The order of levels in a cubic potential in three dimensions

(a) A particle in three dimensions has H = −∇² + V with V = 9r³ + r² − r (ħ²/2m = 1). Let E(n, ℓ) be the level with n radial nodes and angular momentum ℓ ≥ 0. Place E(1, 0) among the nodeless levels E(0, ℓ).
(b) As in (a), with V = 9r³ + 4r² − r.

Bounds are rounded outwards (lower ones down, upper ones up). Percentages come from the rounded numbers as printed.

(a) Sector ℓ = 0. Here ∇²ψ = ψ″ + 2ψ′/r, with weight r². The harmonic potential V₀ = 49r²/4 has levels eₙ = (7/2)(4n + 3). Since
  V − V₀ + 7/2 = 9r³ − 45r²/4 − r + 7/2 = (r − 7/8)²(9r + 3023/672) + (1/672)(r − 49/8)² ≥ 0
min–max gives E(1, 0) ≥ 49/2 − 7/2 = 21.

Take φ = r² e^(−5r) and the orthogonal χ = (r − 7/10)φ. Matrix elements are taken as (g, Hh) = ∫(g′h′ + Vgh). Averaging over the normalized φ², ⟨rⁿ⁺¹⟩/⟨rⁿ⟩ = (n + 7)/10, so ⟨1/r²⟩ = 10/3, ⟨1/r⟩ = 5/3, ⟨r⟩ = 7/10, ⟨r²⟩ = 14/25, ⟨r³⟩ = 63/125, ⟨r⁴⟩ = 63/125 and ⟨r⁵⟩ = 693/1250. Then
  (φ, Hφ) = ⟨9r³ + r² − r + 25 − 20/r + 4/r²⟩ = 567/125 + 14/25 − 7/10 + 25 − 100/3 + 40/3 = 2349/250
  (φ, Hχ) = ⟨9r⁴ − 53r³/10 − 17r²/10 + 257r/10 − 85/2 + 20/r − 14/(5r²)⟩ = 567/125 − 3339/1250 − 119/125 + 1799/100 − 85/2 + 100/3 − 28/3 = 1007/2500
  (χ, Hχ) = ⟨9r⁵ − 58r⁴/5 + 201r³/100 + 2689r²/100 − 6549r/100 + 225/4 − 91/(5r) + 49/(25r²)⟩ = 6237/1250 − 3654/625 + 12663/12500 + 18823/1250 − 45843/1000 + 225/4 − 91/3 + 98/15 = 45541/25000
  ‖χ‖² = ⟨r² − 7r/5 + 49/100⟩ = 14/25 − 49/50 + 49/100 = 7/100
The Ritz values solve (E − 2349/250)(E − 45541/1750) = 1014049/437500, so E(0, 0) ≤ 15496/875 − √((14549/1750)² + 1014049/437500) < 9.26 and E(1, 0) ≤ 15496/875 + √((14549/1750)² + 1014049/437500) < 26.17.

Sector ℓ = 1, where ψ = rf(r) times a harmonic and the weight is r⁴. The state f = e^(−a²r²/2) has ⟨rⁿ⁺²⟩/⟨rⁿ⟩ = (n + 5)/(2a²) and ⟨r⟩ = 8/(3√π·a), and kinetic energy 5a²/2. So ⟨H⟩ = 5a²/2 + 72/(√π·a³) + 5/(2a²) − 8/(3√π·a), which has a minimum near a = 1.91, and a = 2 gives E(0, 1) ≤ 10 + 9/√π + 5/8 − 4/(3√π) = 85/8 + 23/(3√π) < 14.96.

Sector ℓ = 3, where ψ = r³f(r) times a harmonic and the weight is r⁸. Here H ≥ inf U with U = V + div W − W² and div W = W′ + 8W/r. For W = 4r,
  div W = 36 and W² = 16r²
  U = 9r³ − 15r² − r + 36
  U − 86/3 = 9r³ − 15r² − r + 22/3 = 9r(r − 7/6)² + 6(r − 53/48)² + 7/384 ≥ 0
so E(0, 3) ≥ 86/3 > 28.66.

So E(0, 1) < E(1, 0) < E(0, 3), with 21.00 ≤ E(1, 0) ≤ 26.17, a width of 35% of its numerical height above E(0, 0). These bounds don't place E(0, 2). Numerically (uncertified), E(1, 0) ≈ 22.969, E(0, 0) ≈ 8.138, E(0, 1) ≈ 14.811, E(0, 2) ≈ 22.026 and E(0, 3) ≈ 29.654.

(b) Sector ℓ = 0. Here ∇²ψ = ψ″ + 2ψ′/r, with weight r². The harmonic potential V₀ = 16r² has levels eₙ = 4(4n + 3). Since
  V − V₀ + 25/6 = 9r³ − 12r² − r + 25/6 = 9r(r − 1)² + 6(r − 5/6)² ≥ 0
min–max gives E(1, 0) ≥ 28 − 25/6 = 143/6.

Take φ = r² e^(−6r) and the orthogonal χ = (r − 7/12)φ. Averaging over the normalized φ², ⟨rⁿ⁺¹⟩/⟨rⁿ⟩ = (n + 7)/12, so ⟨1/r²⟩ = 24/5, ⟨1/r⟩ = 2, ⟨r⟩ = 7/12, ⟨r²⟩ = 7/18, ⟨r³⟩ = 7/24, ⟨r⁴⟩ = 35/144 and ⟨r⁵⟩ = 385/1728. Then
  (φ, Hφ) = ⟨9r³ + 4r² − r + 36 − 24/r + 4/r²⟩ = 21/8 + 14/9 − 7/12 + 36 − 48 + 96/5 = 3887/360
  (φ, Hχ) = ⟨9r⁴ − 5r³/4 − 10r²/3 + 439r/12 − 51 + 20/r − 7/(3r²)⟩ = 35/16 − 35/96 − 35/27 + 3073/144 − 51 + 40 − 56/5 = −1439/4320
  (χ, Hχ) = ⟨9r⁵ − 13r⁴/2 − 125r³/48 + 1387r²/36 − 11281r/144 + 225/4 − 91/(6r) + 49/(36r²)⟩ = 385/192 − 455/288 − 875/1152 + 9709/648 − 78967/1728 + 225/4 − 91/3 + 98/15 = 72593/51840
  ‖χ‖² = ⟨r² − 7r/6 + 49/144⟩ = 7/18 − 49/72 + 49/144 = 7/144
The Ritz values solve (E − 3887/360)(E − 72593/2520) = 2070721/907200, so E(0, 0) ≤ 49901/2520 − √((1891/210)² + 2070721/907200) < 10.68 and E(1, 0) ≤ 49901/2520 + √((1891/210)² + 2070721/907200) < 28.94.

Sector ℓ = 1, where ψ = rf(r) times a harmonic and the weight is r⁴. The state f = e^(−a²r²/2) has ⟨rⁿ⁺²⟩/⟨rⁿ⟩ = (n + 5)/(2a²) and ⟨r⟩ = 8/(3√π·a), and kinetic energy 5a²/2. So ⟨H⟩ = 5a²/2 + 72/(√π·a³) + 10/a² − 8/(3√π·a), which has a minimum near a = 1.99, and a = 2 gives E(0, 1) ≤ 10 + 9/√π + 5/2 − 4/(3√π) = 25/2 + 23/(3√π) < 16.83.

Sector ℓ = 3, where ψ = r³f(r) times a harmonic and the weight is r⁸. Here H ≥ inf U with U = V + div W − W² and div W = W′ + 8W/r. For W = 4r,
  div W = 36 and W² = 16r²
  U = 9r³ − 12r² − r + 36
  U − 191/6 = 9r³ − 12r² − r + 25/6 = 9r(r − 1)² + 6(r − 5/6)² ≥ 0
so E(0, 3) ≥ 191/6 > 31.83.

So E(0, 1) < E(1, 0) < E(0, 3), with 23.83 ≤ E(1, 0) ≤ 28.94, a width of 32% of its numerical height above E(0, 0). These bounds don't place E(0, 2). Numerically (uncertified), E(1, 0) ≈ 25.501, E(0, 0) ≈ 9.418, E(0, 1) ≈ 16.797, E(0, 2) ≈ 24.669 and E(0, 3) ≈ 32.919.